Ground-state bootstrap of two coupled Kerr oscillators

Bosonic modes a and b have, with no cut-off on the number of quanta,
  H = a†²a² − 4a†a + 2b†²b² − 4b†b + 0.5a†b†ab + 0.5(a†²b² + b†²a²).
Bound its lowest eigenvalue E₀ on both sides.

Bounds, including derived ones, are rounded outwards (lower ones down, upper ones up). Widths, growth factors and percentages come from the printed numbers.

H conserves a†a + b†b. Means are taken in a ground state, averaged over all phase rotations that fix H and complex conjugation, so they are real. The equations of motion are
  [a, H] = 2a†a² + a†b² + 0.5b†ab − 4a
  [b, H] = 0.5a†ab + b†a² + 4b†b² − 4b
Stationarity, ⟨[O, H]⟩ = 0, gives
  O = b†²a²: 3⟨a†b†²a³⟩ − 2⟨a†²b†a²b⟩ − 7⟨b†³a²b⟩ + 2⟨a†b†²ab²⟩ − ⟨a†²a²⟩ − 2⟨b†²a²⟩ + ⟨b†²b²⟩ = 0
No operator lowers the ground energy, so ⟨O†[H, O]⟩ ≥ 0:
  O = a: −2⟨a†²a²⟩ − ⟨b†²a²⟩ − 0.5⟨a†b†ab⟩ + 4⟨a†a⟩ ≥ 0
  O = a†: 2⟨a†²a²⟩ + ⟨b†²a²⟩ + 0.5⟨a†b†ab⟩ + 0.5⟨b†b⟩ − 4 ≥ 0
  O = b: −⟨b†²a²⟩ − 0.5⟨a†b†ab⟩ − 4⟨b†²b²⟩ + 4⟨b†b⟩ ≥ 0
  O = b†: ⟨b†²a²⟩ + 0.5⟨a†b†ab⟩ + 4⟨b†²b²⟩ + 0.5⟨a†a⟩ + 4⟨b†b⟩ − 4 ≥ 0
  O = a†a: −2⟨b†²a²⟩ ≥ 0
  O = a†b: −⟨a†b†²a³⟩ + 1.5⟨a†²b†a²b⟩ + ⟨b†³a²b⟩ − 3.5⟨a†b†²ab²⟩ − ⟨b†²a²⟩ + 3⟨a†b†ab⟩ − 3.5⟨b†²b²⟩ ≥ 0

A product of two consecutive integers is nonnegative, so it may be subtracted:
  H − 0.00127(a†a − 1)(a†a − 2) − 0.375(a†a − 2)(a†a − 3) − 0.0841(a†a − 3)(a†a − 4) − 0.75957(b†b − 1)(b†b − 2) − 0.122(b†b − 2)(b†b − 3) − 0.00057(a†a + b†b − 2)(a†a + b†b − 3) − 0.00243(a†a + b†b − 3)(a†a + b†b − 4) − 0.247(a†a + b†b − 4)(a†a + b†b − 5) = 0.28963a†²a² + 0.5(a†²b² + b†²a²) + 0.86843b†²b² − 10.48546
This equals −10.48546 + v†Gv, where the positive pivots of G's Gaussian elimination show that it is a sum of squares:
  v = (b², a²), G = [0.86843, 0.5; 0.5, 0.28963], pivots ≈ 0.87, 0.0018
So E₀ ≥ −10.48546. With squares only, the optimum has ⟨(a†a + b†b − 4)(a†a + b†b − 5)⟩ = −0.24, which no whole number of quanta allows. Imposing the sign of such products, near the mean numbers that diagonalization gives for the Kerr modes and their total, closes 23% of its distance from the best upper bound found below.

By themselves, squares O†O with O above degree 2 add nothing, since their leading terms can't cancel. They count in the rows that impose both ⟨O†O⟩ ≥ 0 and ⟨O†[H, O]⟩ ≥ 0, which do not use the products. The table has the least and greatest ⟨H⟩ that the constraints allow, for all O up to a degree, from exactly checked semidefinite duals. The width between them is relative to 2.52, the best upper bound's gain over the best coherent state, whose energy is about −7.226.

constraints | free moments | lower | upper | width | seconds
squares only | 6 | −10.680 | none | — | 0.08
squares and such products | 6 | −10.465 | none | — | 0.1
both, degree 2 | 11 | −10.68 | −2.77 | 3.1 | 0.2
both, degree 3 | 18 | −10.28 | −6.26 | 1.6 | 0.3
both, degree 4 | 26 | −9.74264069 | −8.46 | 0.51 | 0.6
both, degree 5 | 36 | −9.74264069 | −9.47 | 0.11 | 1
both, degree 6 | 47 | −9.74264069 | −9.74264068 | 4.0×10⁻⁹ | 3

A trial state with 30 oscillator states a mode gives E₀ ≤ −9.74264068. With constraints left out at degree 5, and a looser tolerance that alone can cost up to 3×10⁻⁸, each bound's distance from the opposite end of the best interval, [−9.74264069, −9.74264068], grows by the factor in brackets:

restriction | lower | upper
O above degree 2 only annihilates | −10.68 (×9.4×10⁷) | −2.77 (×26)
O above degree 2 has at most one creation operator | −9.91 (×1.7×10⁷) | −3.15 (×24)
no O above degree 2 mixes modes | −10.62 (×8.8×10⁷) | −4.95 (×18)
⟨O†[H, O]⟩ ≥ 0 only to degree 4, stationarity kept | −9.74264069 (×1.0) | −8.85 (×3.3)
⟨O†O⟩ only to degree 4 | −9.74264070 (×2.0) | −9.40 (×1.3)

With ⟨H⟩ at most the trial state's energy, the constraints bound other means, beside uncertified values.

mean of | certified at degree 5 | an optimum with squares only
a†a | [2.70710, 2.70711] | 2.65
b†b | [1.29289, 1.29290] | 1.74
a†²a² | [5.12132, 5.12133] | 4.37
a†b†ab | [2.99999, 3.00001] | 4.61

The best coherent state, rounded to a = 1.5 + 0.3i and b = 0.2 − 1.1i, gives E₀ ≤ −7.220. On the Fock states |1, 3⟩, |3, 1⟩,
  H = [−2.5, 3; 3, −8.5],
and the vector (−0.41, 1) gives E₀ ≤ −9.74253. The ratio ⟨a†²a²⟩/⟨a†a⟩² is in [0.6988, 0.6989], so the number distribution is narrower than Poisson's. The covariance of a†a and b†b is negative, in [−0.50004, −0.49997].